A wire network of seven cells at flux 1/8 per square

· 1 · · · ·
· 2 2 2 3 4
5 2 6 6 · ·
7 2 6 6 · ·

Equal digits mark the unit squares of one cell, and thin wires follow the cells' outlines. With f = 1/8 flux quanta per square, bound the lowest eigenvalue λ of (−i d/ds − a)², where a is the vector potential along a wire and junctions are Kirchhoff. In a superconductor, λ sets the Little–Parks shift of Tc.

Bounds are rounded outwards (lower ones down, upper ones up). Percentages come from the printed bounds.

From the picture's lower left corner, the junctions are at A(1, 3), B(2, 3), C(4, 3), D(5, 3), E(1, 2), F(4, 2), G(5, 2), H(0, 1), I(1, 1), J(1, 0), K(2, 0). A ring of length P whose flux is δ from an integer costs at least (2πδ/P)². Share out each wire's kinetic energy among rings:

cells enclosed | wires | P | flux | level | share | share×level ≥
1 | AB AB′ | 4 | 1/8 | π²/256 | 1/2 | 0.0192
2 | AB AE BC CF EI FK′ IJ JK | 12 | 5/8 | π²/256 | 1/4 | 0.0096
3 | CD CF DG FG | 4 | 1/8 | π²/256 | 1/4 | 0.0096
4 | DG DG′ | 4 | 1/8 | π²/256 | 1/2 | 0.0192
5 | EH EI HI | 4 | 1/8 | π²/256 | 1/2 | 0.0192
6 | FK FK′ | 8 | 1/2 | π²/64 | 1/4 | 0.0385
7 | HI HJ IJ | 4 | 1/8 | π²/256 | 1/2 | 0.0192
3, 4 | CD CF DG′ FG | 6 | 1/4 | π²/144 | 1/4 | 0.0171
1, 2, 3, 4, 6 | AB′ AE BC CD DG′ EI FG FK IJ JK | 18 | 3/2 | π²/324 | 1/4 | 0.0076
1, 2, 5, 6, 7 | AB′ AE BC CF EH FK HJ JK | 16 | 3/2 | π²/256 | 1/4 | 0.0096
2, 3, 5, 6, 7 | AB AE BC CD DG EH FG FK HJ JK | 16 | 3/2 | π²/256 | 1/4 | 0.0096

No wire's shares may exceed 1 in all, and each wire collects share×level from every ring through it. The phase θ is for later.

wire | cells beside it | ℓ | θ = 2πf∫x dy | share used | cost per probability
AB | 1, 2 | 1 | 0 | 1 | 0.0192 + 0.0096 + 0.0096 = 0.0384
AB′ | 1 | 3 | −π/4 | 1 | 0.0192 + 0.0076 + 0.0096 = 0.0364
AE | 2 | 1 | −π/4 | 1 | 0.0096 + 0.0076 + 0.0096 + 0.0096 = 0.0364
BC | 2 | 2 | 0 | 1 | 0.0096 + 0.0076 + 0.0096 + 0.0096 = 0.0364
CD | 3 | 1 | 0 | 1 | 0.0096 + 0.0171 + 0.0076 + 0.0096 = 0.0439
CF | 2, 3 | 1 | −π | 1 | 0.0096 + 0.0096 + 0.0171 + 0.0096 = 0.0459
DG | 3, 4 | 1 | −5π/4 | 1 | 0.0096 + 0.0192 + 0.0096 = 0.0384
DG′ | 4 | 3 | −3π/2 | 1 | 0.0192 + 0.0171 + 0.0076 = 0.0439
EH | 5 | 2 | 0 | 1 | 0.0192 + 0.0096 + 0.0096 = 0.0384
EI | 2, 5 | 1 | −π/4 | 1 | 0.0096 + 0.0192 + 0.0076 = 0.0364
FG | 3 | 1 | 0 | 1 | 0.0096 + 0.0171 + 0.0076 + 0.0096 = 0.0439
FK | 6 | 4 | −2π | 1 | 0.0385 + 0.0076 + 0.0096 + 0.0096 = 0.0653
FK′ | 2, 6 | 4 | −π | 1/2 | 0.0096 + 0.0385 = 0.0481
HI | 5, 7 | 1 | 0 | 1 | 0.0192 + 0.0192 = 0.0384
HJ | 7 | 2 | 0 | 1 | 0.0192 + 0.0096 + 0.0096 = 0.0384
IJ | 2, 7 | 1 | −π/4 | 1 | 0.0096 + 0.0192 + 0.0076 = 0.0364
JK | 2 | 1 | 0 | 1 | 0.0096 + 0.0076 + 0.0096 + 0.0096 = 0.0364

The cheapest wire bounds the whole, so λ ≥ 0.0364, set by AB′, AE, BC, EI, IJ and JK. From above, London's trial state has constant modulus. If its phase winds (0, 1, 0, 0, 0, 0, 0) times around the cells, its loop currents 2πj obey Kirchhoff's equations, with lengths as resistances and winding − flux as the source:

4j₁ − j₂ = −1/8
−j₁ + 12j₂ − j₃ − j₅ − 4j₆ − j₇ = 1 − 5/8
−j₂ + 4j₃ − j₄ = −1/8
−j₃ + 4j₄ = −1/8
−j₂ + 4j₅ − j₇ = −1/8
−4j₂ + 8j₆ = −1/2
−j₂ − j₅ + 4j₇ = −1/8

Thus j ≈ (−0.03214, −0.00354, −0.04261, −0.04190, −0.04285, −0.06427, −0.04285), and Σj×(right side) ≈ 0.05610. Times 4π², over the total length 30, this gives λ ≤ 0.07383. The windings (0, 1, 0, 0, 0, 1, 0) give the next-lowest value, 0.1065.

Solving on each wire gives an exact count. The levels below k² number Σ⌊kℓ/π⌋ plus the negative pivots of the Hermitian matrix with diagonal Σ cot kℓ and off-diagonals −Σexp(iθ)/sin kℓ.

Here every kℓ is below π, so only the pivots count.

k | pivots, A to K | count
0.2527 | 8.80, 3.74, 8.41, 6.90, 6.03, 6.47, 1.14, 6.67, 4.43, 3.13, 0.0093 | 0
0.2528 | 8.80, 3.74, 8.41, 6.90, 6.03, 6.47, 1.14, 6.67, 4.43, 3.12, −0.0015 | 1

The count gives 0.063857 ≤ λ ≤ 0.063908. The rings reach 57% of that upper bound, and London's exceeds it by 16%.

The three methods at this and other fields:

flux f | rings' bound, best shares | λ | London's bound | windings
1/20 | 0.0159 | 0.0355 to 0.0356 | 0.0372 | (0, 0, 0, 0, 0, 0, 0)
1/10 | 0.0245 | 0.0457 to 0.0458 | 0.0518 | (0, 1, 0, 0, 0, 0, 0)
1/8 | 0.0369 | 0.063857 to 0.063908 | 0.0739 | (0, 1, 0, 0, 0, 0, 0)
1/5 | 0.0246 | 0.0830 to 0.0831 | 0.0933 | (0, 1, 0, 0, 0, 1, 0)
3/10 | 0.0246 | 0.130 to 0.131 | 0.195 | (0, 2, 0, 0, 0, 1, 0)
2/5 | 0.0399 | 0.191 to 0.192 | 0.360 | (0, 2, 0, 0, 0, 2, 1)
1/2 | 0.0332 | 0.125 to 0.126 | 0.357 | (0, 3, 0, 1, 0, 2, 1)